The order of the levels of a Woods–Saxon model of the neutrons in ²⁸Si

In the continuum in three dimensions, H = −21∇² + V(r), in MeV and fm, with V(r) = −51/(1 + e^(1.5(r − 3.9))). The spin–orbit term −0.7(ℓ·s)V′/r is added. The parameters are round model values. A level's label starts with its number of radial nodes plus one. In what order do the bound levels come, as 14 spin-½ particles fill them, and how short a proof does each step have?

Bounds are rounded outwards (lower ones down, upper ones up), and each staircase's heights away from the curve that it bounds, sometimes with an extra margin. Gaps between levels come from the printed numbers.

At a fixed energy ε, the reduced radial function obeys w″ = Qw, with Q = ℓ(ℓ + 1)/r² + (U − ε)/21 and U the whole potential. By Sturm's theorem its zeros count the sector's levels below ε, and raising Q can only remove zeros. So a staircase above Q can prove that one level is below ε, and a staircase below Q that the next is above. The table lists consecutive levels from a validated integration, with the running number of states. It then gives the gap to the next level, between the middles of their intervals and relative to the lower one's binding energy, a separating ε, and the fewest steps found for the two staircases, with at most 60 each and round radii.

level | E between | states | gap | ε | steps
1s1/2 | −36.30 and −36.29 | 2 | 29% | −33 | 5 + 2
1p3/2 | −25.69 and −25.68 | 6 | 13% | −24 | 21 + 16
1p1/2 | −22.28 and −22.27 | 8 | 34% | −18 | 10 + 8
1d5/2 | −14.65 and −14.64 | 14 | 26% | −13 | 22 + 11
2s1/2 | −10.88 and −10.87 | 16 | 25% | −10 | 28 + 15
1d3/2 | −8.201 and −8.200 | 20 | 57% | −6 | 15 + 10
1f7/2 | −3.550 and −3.549 | 28 | 57% | −2.5 | 30 + 42
2p3/2 | −1.522 and −1.521 | 32 | – | – | –
In this model the 14 particles close the 1d5/2 shell, at least 3.76 below 2s1/2.

Two of these pairs of staircases are written out below. On a step of height ±k², let a be k times its length. Then y = w′/w becomes k(y + k tanh a)/(k + y tanh a) for +k², and k(y − k tan a)/(k + y tan a) for −k². w starts at zero, and the last step adds a zero if it's entered with y < −k. A wall is an infinitely high step, which starts w at zero or ends the count. Each row gives the radius where a step ends, its height (proved in interval arithmetic), a, the new y and the zeros so far. The proof itself uses unrounded a and y.

For 1d5/2 < −13, ℓ = 2 and ℓ·s = 1, and a staircase above Q must give at least one zero:
r | height | a | y | zeros
0.63 | wall | – | ∞ | 0
0.99 | 13.296 | 1.313 | 4.216 | 0
1.25 | 4.311 | 0.5398 | 2.619 | 0
1.45 | 2.039 | 0.2856 | 1.997 | 0
1.65 | 1.062 | 0.2061 | 1.583 | 0
1.85 | 0.426 | 0.1305 | 1.268 | 0
2 | −0.007 | 0.01255 | 1.065 | 0
2.15 | −0.242 | 0.07379 | 0.8866 | 0
2.3 | −0.422 | 0.09744 | 0.7262 | 0
2.45 | −0.557 | 0.1119 | 0.5790 | 0
2.65 | −0.657 | 0.1621 | 0.3997 | 0
3.2 | −0.743 | 0.4741 | −0.03440 | 0
3.4 | −0.674 | 0.1642 | −0.1716 | 0
3.6 | −0.569 | 0.1509 | −0.2965 | 0
3.8 | −0.437 | 0.1322 | −0.4088 | 0
4 | −0.287 | 0.1071 | −0.5082 | 0
4.2 | −0.13 | 0.07211 | −0.5948 | 0
4.4 | 0.024 | 0.03098 | −0.6696 | 0
4.6 | 0.167 | 0.08173 | −0.7344 | 0
4.9 | 0.349 | 0.1772 | −0.8067 | 0
5.4 | 0.553 | 0.3718 | −0.8828 | 0
∞ | 0.716 | – | k ≈ 0.8462 | 1

For 2s1/2 > −13, ℓ = 0 and ℓ·s = 0, and a staircase below Q must give at most one zero:
r | height | a | y | zeros
2.8 | −1.81 | 3.767 | 1.863 | 1
3.2 | −1.42 | 0.4767 | 0.6904 | 1
3.5 | −1.19 | 0.3273 | 0.2635 | 1
3.7 | −0.95 | 0.1949 | 0.06742 | 1
3.9 | −0.78 | 0.1766 | −0.08901 | 1
4.1 | −0.6 | 0.1549 | −0.2138 | 1
4.4 | −0.42 | 0.1944 | −0.3651 | 1
4.7 | −0.17 | 0.1237 | −0.4679 | 1
5.1 | 0.05 | 0.08944 | −0.5508 | 1
6.1 | 0.27 | 0.5196 | −0.6129 | 1
∞ | 0.53 | – | k ≈ 0.7280 | 1

For 1d3/2 < −6, ℓ = 2 and ℓ·s = −3/2, and a staircase above Q must give at least one zero:
r | height | a | y | zeros
0.7 | wall | – | ∞ | 0
1.1 | 10.167 | 1.275 | 3.728 | 0
1.4 | 2.903 | 0.5111 | 2.231 | 0
1.65 | 1.036 | 0.2545 | 1.607 | 0
1.9 | 0.216 | 0.1162 | 1.186 | 0
2.15 | −0.274 | 0.1309 | 0.8608 | 0
2.4 | −0.568 | 0.1884 | 0.5888 | 0
3.1 | −0.732 | 0.5989 | 0.003318 | 0
3.4 | −0.599 | 0.2322 | −0.1795 | 0
3.6 | −0.481 | 0.1387 | −0.2867 | 0
3.8 | −0.353 | 0.1188 | −0.3795 | 0
4.1 | −0.162 | 0.1207 | −0.4836 | 0
4.4 | 0.006 | 0.02324 | −0.5636 | 0
4.9 | 0.21 | 0.2291 | −0.6368 | 0
∞ | 0.392 | – | k ≈ 0.6261 | 1

For 1f7/2 > −6, ℓ = 3 and ℓ·s = 3/2, and a staircase below Q must give no zeros:
r | height | a | y | zeros
1.6 | 2.548 | 2.554 | 1.616 | 0
2.05 | 0.752 | 0.3902 | 1.145 | 0
2.4 | 0.034 | 0.06454 | 0.8263 | 0
2.75 | −0.368 | 0.2123 | 0.5377 | 0
3.8 | −0.578 | 0.7983 | −0.1405 | 0
4.1 | −0.439 | 0.1988 | −0.2862 | 0
4.3 | −0.263 | 0.1026 | −0.3596 | 0
4.6 | −0.13 | 0.1082 | −0.4472 | 0
5 | 0.063 | 0.1004 | −0.5137 | 0
∞ | 0.271 | – | k ≈ 0.5206 | 0